Two-electron density-matrix bounds for quintet TcCl, (8e, 7o)

The bond length is set to 2.23 Å. H is the Coulomb Hamiltonian of 8 electrons in the 7 natural orbitals of a ⁵B₁ CASSCF/def2-TZVP (core potential on Tc) solution, with 12 inner orbitals (6 a₁, 3 b₁, 3 b₂) kept full. This finite model is defined by its integrals in double precision, and its lower bounds say nothing about the continuum.

Orbitals (C2v labels; main atomic weights):
1 (b₁): Tc 4dπ
2 (a₁): σ; Cl 3p 74%, Tc 4d 11%
3 (a₂): Tc 4dδ
4 (a₁): Tc 4d
5 (a₁): on Tc; Tc 4d 72%, Tc 5s 25%
6 (b₂): Tc 4dπ
7 (a₁): σ*; Tc 5s 41%, Tc 4d 17%, non-valence 33%

The determinant Φ with occupations |2211110⟩ and unpaired spins up lies at −539.6310 hartree. E is H's lowest quintet eigenvalue, in millihartree (mEh) from there, and −E will be called the correlation energy. How closely does each positivity condition bound E, and what does it forbid?

Energy bounds are rounded outwards (lower ones down, upper ones up). The gaps and percentages that follow come from the printed numbers, and are rounded up where marked ≤ and down where marked ≥.

⟨H⟩ is linear in the one- and two-electron density matrices (the moments), so its minimum under conditions that every state obeys is a lower bound, here certified in interval arithmetic. The minimizing moments are called the optimum. With annihilators a, occupations n = a†a and their total N, ⟨B†B⟩ ≥ 0 for any linear combination B of monomials aa (D), a†a† (Q) or a†a (G). For aaa (T1), the three-electron terms cancel in ⟨B†B + BB†⟩ ≥ 0. With S_z = S = 2, the sum rules are ⟨X(N↑ − 6)⟩ = ⟨X(N↓ − 2)⟩ = ⟨XS₊⟩ = 0 for X = 1 or a†a. They fix 15 ↑↑, 12 ↑↓ and 1 ↓↓ electron pairs, and 0, 5 and 10 hole pairs. The 513 distinct moments fill blocks of these sizes.
operators | A₁ | A₂ | B₁ | B₂
D, Q, ΔS_z = 0 | 19 | 10 | 10 | 10
D, Q, ΔS_z = ±1 | 6 | 5 | 5 | 5
G, ΔS_z = 0 | 38 | 20 | 20 | 20
G, ΔS_z = ±1 | 19 | 10 | 10 | 10
T1, ΔS_z = ±1/2 | 39 | 36 | 36 | 36
T1, ΔS_z = ±3/2 | 5 | 10 | 10 | 10

H couples Φ by V = 106 mEh to a function with occupations |2011112⟩ that lies Δ = 1428 above it, so those two alone reach about Δ/2 − √(V² + Δ²/4) = −7.8. Full CI (35 ⁵B₁ functions) gives a state Ψ with the leading weights |2211110⟩ 0.991, |2011112⟩ 0.0055, |2111111⟩ 0.0025, |0212111⟩ 0.00029, |1221101⟩ 0.00027 and occupations 1.999, 1.986, 1.000, 1.000, 1.000, 1.000, 0.015. Ψ proves E ≤ −10.1253 and is numerically exact, so a lower bound's gap to that is its own slack. Among cheaper upper bounds, CISD (23 functions) gives −10.1165, with excitations counted by orbital occupations.

In the ladder, Pauli caps each spin orbital at one electron. An eigenvalue is the least value of a condition's mean square over B with coefficients of norm 1, and the last column has those below −10⁻⁵ of the next two conditions, at each optimum.
conditions | E ≥ | gap | gap over −E | seconds | eigenvalues
D | −2552 | 2541.8747 | 25104% | 0.1 | Q −3.0, G −14
D+Pauli | −968 | 957.8747 | 9460% | 0.08 | Q −1.0, G −4.0
DQ | −13.39 | 3.2647 | 32% | 0.1 | G −0.0092, T1 −0.013
DG | −10.962 | 0.8367 | 8.3% | 0.2 | Q −0.0037, T1 −0.0044
DQG | −10.2102 | 0.0849 | 0.84% | 0.2 | T1 −0.0010
DQG+T1 | −10.1254 | 0.0001 | ≤ 0.00099% | 0.7 | –

D alone lets orbital 3 [Tc 4dδ] hold 4.00 electrons, and Pauli closes 62% of the D gap.

The D+Pauli optimum violates Q, for example on orbitals 4 [Tc 4d] and 6 [Tc 4dπ]. For B = a†₄↑a†₆↑, B†B = (1−n₄↑)(1−n₆↑) = 1 − n₄↑ − n₆↑ + n₄↑n₆↑ has the rounded mean 0.000 in Ψ, but −0.955 in that optimum. In all, Q closes 99.7% of the D+Pauli gap. Imposing this inequality alone gives E ≥ −965, or 0.3% of the gain from Q. All of Q on these 2 orbitals gives E ≥ −962, or 0.6% of that gain.

The DQ optimum violates G, for example on orbitals 1, 6 [Tc 4dπ]. For B = a†₆↑a₁↓, B†B = n₁↓(1−n₆↑) = n₁↓ − n₁↓n₆↑ has the rounded mean 0.000 in Ψ, but −0.005 in that optimum. In all, G closes 97% of the DQ gap. Imposing this inequality alone gives E ≥ −13.13, or 8.2% of the gain from G. All of G on these 2 orbitals gives E ≥ −12.94, or 14% of that gain.

The DG optimum violates Q, for example on orbitals 2 [σ] and 7 [σ*]. For B = a†₂↑a†₇↑, B†B = (1−n₂↑)(1−n₇↑) = 1 − n₂↑ − n₇↑ + n₂↑n₇↑ has the rounded mean 0.0000 in Ψ, but −0.0009 in that optimum. In all, Q closes 90% of the DG gap. Imposing this inequality alone gives E ≥ −10.837, or 17% of the gain from Q. All of Q on these 2 orbitals gives E ≥ −10.512, or 60% of that gain.

The DQG optimum violates T1, for example on orbitals 2 [σ], 6 [Tc 4dπ] and 7 [σ*]. Take B₁ = a₇↓a₇↑a₆↓ and B₂ = a₆↓a₂↓a₂↑ (braces are anticommutators).
rounded mean of | Ψ | DQG
{B₁†, B₁} = n₆↓n₇↑n₇↓ + (1−n₆↓)(1−n₇↑)(1−n₇↓) = 1 − n₆↓ − n₇↑ − n₇↓ + n₆↓n₇↑ + n₆↓n₇↓ + n₇↑n₇↓ | 0.9910 | 0.9918
{B₂†, B₂} = n₂↑n₂↓n₆↓ + (1−n₂↑)(1−n₂↓)(1−n₆↓) | 0.0055 | 0.0046
{B₁†, B₂} = [n₆↓ + (1−n₆↓)]a†₇↑a†₇↓a₂↓a₂↑ = a†₇↑a†₇↓a₂↓a₂↑ | −0.0735 | −0.0737
In the last column the cross term's size exceeds the Cauchy–Schwarz limit √(0.9918×0.0046) = 0.0675. For B = B₁ + 11B₂, ⟨B†B + BB†⟩ = 0.9918 + 121×0.0046 − 22×0.0737 = −0.0730, against 0.0395 in Ψ. In all, T1 closes 99.9% of the DQG gap. Imposing this 2×2 block alone gives E ≥ −10.2032, or 8.3% of the gain from T1. All of T1 on these 3 orbitals gives E ≥ −10.1987, or 14% of that gain.

The optima's moments, here and above, are uncertified. In this selection, n with no arrow counts both spins, and S is an orbital's spin.
rounded mean of | Ψ | DQG+T1 | DQG | DQ
n₁ | 1.999 | 1.999 | 1.996 | 1.969
n₂ | 1.986 | 1.986 | 1.986 | 1.981
n₃ | 1.000 | 1.000 | 1.001 | 1.003
n₄ | 1.000 | 1.000 | 1.001 | 1.004
n₅ | 1.000 | 1.000 | 1.001 | 1.022
n₆ | 1.000 | 1.000 | 1.001 | 1.002
n₇ | 0.015 | 0.015 | 0.015 | 0.019
a†₇↑a†₇↓a₂↓a₂↑ | −0.074 | −0.074 | −0.074 | −0.090
a†₇↑a†₇↓a₁↓a₁↑ | −0.012 | −0.012 | −0.012 | −0.024
S₃·S₆ | 0.250 | 0.250 | 0.249 | 0.249
S₃·S₄ | 0.250 | 0.250 | 0.250 | 0.248

So −10.1254 ≤ E ≤ −10.1253. CISD provably holds at least 10.1165/10.2102 ≥ 99.0% of the correlation energy by DQG, and 10.1165/10.1254 ≥ 99.9% by DQG+T1.